Casimir bounds for spins 1 on a rhombic dodecahedron

All 14 sites have spin s = 1. H = Σ J Sᵢ·Sⱼ over 24 bonds:
J = 1 on the path 1–2–…–13, 1–4, 1–6, 2–7, 2–13, 3–12, 4–11, 5–10, 6–9, 8–13, 8–14, 10–14, 12–14
Bound E₀, the lowest of its 4,782,969 energies, by splitting H into solvable pieces.

Bounds, including those in the coupled state's steps, are rounded outwards (lower ones down, upper ones up). Gaps, the slack and its shares come from the printed numbers.

If H is a sum of pieces, E₀ is at least the sum of their lowest eigenvalues. S(A) sums the spins on the sites A, so S(A)² = Σ s(s+1) + 2Σ Sᵢ·Sⱼ. Two such spins of sizes a and b, coupled to c (written a ⊗ b → c), have S(A)·S(B) = [c(c+1) − a(a+1) − b(b+1)]/2. Images are under the 48 symmetries generated by (3 7)(4 6)(8 12)(9 11), (2 4)(5 7)(8 10)(11 13) and (1 3 13 7)(4 12 8 6)(5 11 14 9).

Minimizing each bond, E₀ ≥ −24×1×(1 + 1) = −48. That would need S₂·S(1,3,7,13) = −4×2 = −8, below its minimum −5.

A star is a site with some of its neighbours. A linear program shares the couplings among stars:
  S₂·S(1,3,7,13) ≥ −1×(4 + 1) = −5 [6 images]
So E₀ ≥ −6×5 = −30. Bicliques such as S(1,3)·S(2,4) gain nothing.

Any state's mean energy bounds E₀ from above. A collinear state with 2, 4, 6, 8, 10, 12 down satisfies every bond and gives −24×1 = −24. In a coupled state Sᵢ acts as gᵢS(A) (projection theorem), with g = 1 at first. Joining A to B adds the energy K times the product S(A)·S(B), where K = Σ J gᵢgⱼ over the bonds between them:
  Align S(2,4,6) to 3: g = 1/3.
  Align S(3,11) to 2: g = 1/2.
  Align S(7,9,13,14) to 4: g = 1/4.
  S(7,9,13,14) with S₈, 4 ⊗ 1 → 3: product (12 − 20 − 2)/2 = −5, K = 4×1×(1/4) = 1, energy −5; g scales by (20 − 5)/12 = 5/4 and −1/4.
  S(3,11) with S(7,8,9,13,14), 2 ⊗ 3 → 5: product (30 − 6 − 12)/2 = 6, K = 0, energy 0; g scales by (6 + 6)/30 = 2/5 and 3/5.
  S(3,7,8,9,11,13,14) with S₁₂, 5 ⊗ 1 → 4: product (20 − 30 − 2)/2 = −6, K = 2×1×(1/5) + 2×1×(3/16) = 0.775, energy −4.65; g scales by (30 − 6)/20 = 6/5 and −1/5.
  S(3,7,8,9,11,12,13,14) with S₅, 4 ⊗ 1 → 5: product (30 − 20 − 2)/2 = 4, K = 0, energy 0; g scales by (20 + 4)/30 = 4/5 and 1/5.
  S(3,5,7,8,9,11,12,13,14) with S₁₀, 5 ⊗ 1 → 4: product (20 − 30 − 2)/2 = −6, K = 1×(1/5) + 2×1×(9/50) + 1×(24/125) = 0.752, energy −4.512; g scales by (30 − 6)/20 = 6/5 and −1/5.
  S₁ with S(3,5,7…14), 1 ⊗ 4 → 5: product (30 − 2 − 20)/2 = 4, K = 0, energy 0; g scales by (2 + 4)/30 = 1/5 and 4/5.
  S(1,3,5,7…14) with S(2,4,6), 5 ⊗ 3 → 2: product (6 − 30 − 12)/2 = −18, K = 3×1×(1/5)×(1/3) + 3×1×(576/3125)×(1/3) + 2×1×(24/125)×(1/3) + 4×1×(108/625)×(1/3) = 2321/3125, energy < −13.368.
So E₀ ≤ −5 − 4.65 − 4.512 − 13.368 = −27.530, with S = 2.

method | certified E₀ | relative gap to −29.003
24 bonds | ≥ −48.000 | 66%
+ 98 stars | ≥ −30.000 | 3.4%
+ 12 bicliques | ≥ −30.000 | 3.4%
+ mixtures of S(A)², S(B)², S(A)·S(B) on pairs, ≤ 6 connected sites, stars or bicliques (<0.1 s) | ≥ −30.000 | 3.4%
SDP, ⟨O†O⟩ ≥ 0 for O linear in the spins (7 moments, <0.1 s) | ≥ −48.001 | 66%
SDP, O quadratic (145 moments, 0.2 s) | ≥ −29.136 | 0.46%
collinear | ≤ −24.000 | 17%
coupled | ≤ −27.530 | 5.1%
matrix-product state (80 multiplets kept, S = 2, 3 s) | ≤ −29.003 | 0

Uncertified ⟨Sᵢ·Sⱼ⟩, averaged over images, in the matrix-product state (coupled state in brackets): −1.208 (−1.147) on 1–2. The last split's slack, −29.003 + 30 = 0.997, divides among its pieces by how far their means in that state (from unrounded correlations) exceed their minima:
piece | mean | minimum | share with images
S₂·S(1,3,7,13) | −4.834 | −5 | 100%